The two lowest ²D levels of Fe²³⁺, by Lehmann's method

Fe²³⁺ has three electrons around a clamped point nucleus of charge Z = 26. In the continuum, H = Σᵢ(pᵢ²/2 − 26/rᵢ) + Σᵢ<ⱼ 1/rᵢⱼ hartree. The sector ²D has spin 1/2, L = 2 and even parity, with multiplets at E₁ ≤ E₂ ≤ …. Enclose E₁ and E₂.

Bounds and ranges are rounded outwards (lower ends down, upper ends up), with c and η rounded up. Gaps and the last table's ranges come from the printed numbers.

For a large nuclear charge Z, first-order perturbation theory gives:
order as Z → ∞ | configuration | energy | at Z = 26
1 | 1s²3d | −(19/18)Z² + 0.8468Z | −691.54
2 | 1s²4d | −(33/32)Z² + 0.7498Z | −677.63
3 | 1s²5d | −(51/50)Z² + 0.7049Z | −671.19

Lehmann's method needs a proved count of the ²D levels below some ρ. Bazley's inequality 1/r₁₂ ≥ P(P r₁₂ P)⁻¹P gives solvable Hamiltonians below H, where P projects on pairs from a set of hydrogenic and compact Slater-type orbitals. All omitted orbitals of each l are lowered to the first of them (marked ≥) and feel no repulsion, so the lowest state that uses one is infinitely degenerate, and caps every bound.
orbitals | states | cap (core + omitted orbitals) | E₁ ≥ | E₂ ≥ | E₃ ≥
no repulsion | – | – | −713.556 | −697.125 | −689.52
1s, 3d–5d | 58 | ¹S + ≥6d at −673.504 | −696.495 | −682.450 | −675.968
1s, 3d–6d + 5 compact | 402 | ¹S + ≥7d at −667.370 | −692.799 | −678.747 | −672.228
1s, 3d–6d + 25 compact | 8694 | ¹S + ≥7d at −667.020 | −692.223 | −678.238 | −671.786
1s, 3d–9d + 25 compact | 12898 | ¹S + ≥10d at −663.502 | −692.209 | −678.205 | −671.726

From above, 450 Gaussians exp(−Σ aᵢⱼ rᵢ·rⱼ) times (uₓ + iu_y)(vₓ + iv_y), with u and v linear in the rᵢ, projected on ²D, give E₁ ≤ −691.91650 and E₂ ≤ −677.9122. E₁ and E₂ are at least 13 apart; E₂ and E₃ are at least 6.1 apart. So exactly two levels lie below ρ = −671.726.

If (H − x)(H − ρ)/(H + c) is negative on a j-dimensional trial space, with H + c > 0, at least j levels lie between x and ρ. For normalized Ritz vectors ψᵢ with values Uᵢ, the inverse is needed only on Rᵢ = (H − Uᵢ)ψᵢ, and only from above (Goerisch). Split H into kinetic and potential energy, T + V. In this sector H ≥ −692.209, so a dilation gives 0.85T + V ≥ −692.209/0.85. Hence H + c ≥ 0.15(T + 400) for c = 875 ≥ 0.15 × 400 + 692.209/0.85. Heat kernels then give a matrix η ≥ ⟨Rᵢ,(T + 400)⁻¹Rⱼ⟩. As (ρ + c)/0.15 ≤ 1360, level i loses about 1360ηᵢᵢ/(ρ − Uᵢ) while that is well below the spacings. Otherwise a higher vector's loss can drag down the levels beneath it. The proved bounds solve the whole 2×2 problem, in ball arithmetic.
10 Gaussians (0.7 s):
  U₁ = −689.294, ‖R₁‖² = 117000, η₁₁ = 1.39, proved E₁ ≥ −828
  U₂ = −675.577, ‖R₂‖² = 127000, η₂₂ = 1.79, proved E₂ ≥ −757.2
30 Gaussians (2.0 s):
  U₁ = −691.797, ‖R₁‖² = 39600, η₁₁ = 0.104, proved E₁ ≥ −703.6
  U₂ = −677.741, ‖R₂‖² = 42100, η₂₂ = 0.120, proved E₂ ≥ −696.2
80 Gaussians (5.8 s):
  U₁ = −691.912, ‖R₁‖² = 11200, loss ≈ 1360 × 0.00437/20.2 = 0.29, proved E₁ ≥ −692.209
  U₂ = −677.906, ‖R₂‖² = 10700, loss ≈ 1360 × 0.00546/6.18 = 1.2, proved E₂ ≥ −679.10
200 Gaussians (26 s):
  U₁ = −691.91644, ‖R₁‖² = 2350, loss ≈ 1360 × 1.13×10⁻⁴/20.2 = 0.0076, proved E₁ ≥ −691.92402
  U₂ = −677.9121, ‖R₂‖² = 2420, loss ≈ 1360 × 1.37×10⁻⁴/6.19 = 0.030, proved E₂ ≥ −677.9421
450 Gaussians (89 s):
  U₁ = −691.91650, ‖R₁‖² = 511, loss ≈ 1360 × 4.44×10⁻⁵/20.2 = 0.0030, proved E₁ ≥ −691.91949
  U₂ = −677.9122, ‖R₂‖² = 503, loss ≈ 1360 × 6.23×10⁻⁵/6.19 = 0.014, proved E₂ ≥ −677.9259

Lower bounds with 450 Gaussians, and gaps relative to binding energies of about 32.0 and 18.0:
method | E₁ | E₂
comparison Hamiltonian | −692.209 (0.91%) | −678.205 (1.6%)
Lehmann without the weight 1/(H + c) | −759.7 (212%) | −716.9 (217%)
one vector, ρ = the next comparison level | −691.92074 (0.013%) | −677.9259 (0.076%)
one vector, ρ = the bound just proved for the level above | −691.92067 (0.013%) | −677.9259 (0.076%)
both vectors together | −691.91949 (0.0093%) | −677.9259 (0.076%)
For E₁, moving ρ from −678.205 to −671.726 by including the higher vector narrows the gap by a factor of 1.4.

The ²D continuum starts at the lowest ¹S level of Fe²⁴⁺, which a separate calculation puts in [−659.9074, −659.9073]. The best enclosures follow, with each binding energy also written as 288/ν². The last two columns are the trial states', and uncertified.
i | Eᵢ | Eᵢ − E₁ | binding | ν | ⟨Σrᵢ⟩ | repulsion
1 | [−691.91949, −691.91650] | 0 | [32.0091, 32.0122] | [2.99942, 2.99958] | 0.554 | 21.26
2 | [−677.9259, −677.9122] | [13.990, 14.008] | [18.004, 18.019] | [3.9978, 3.9996] | 0.992 | 18.93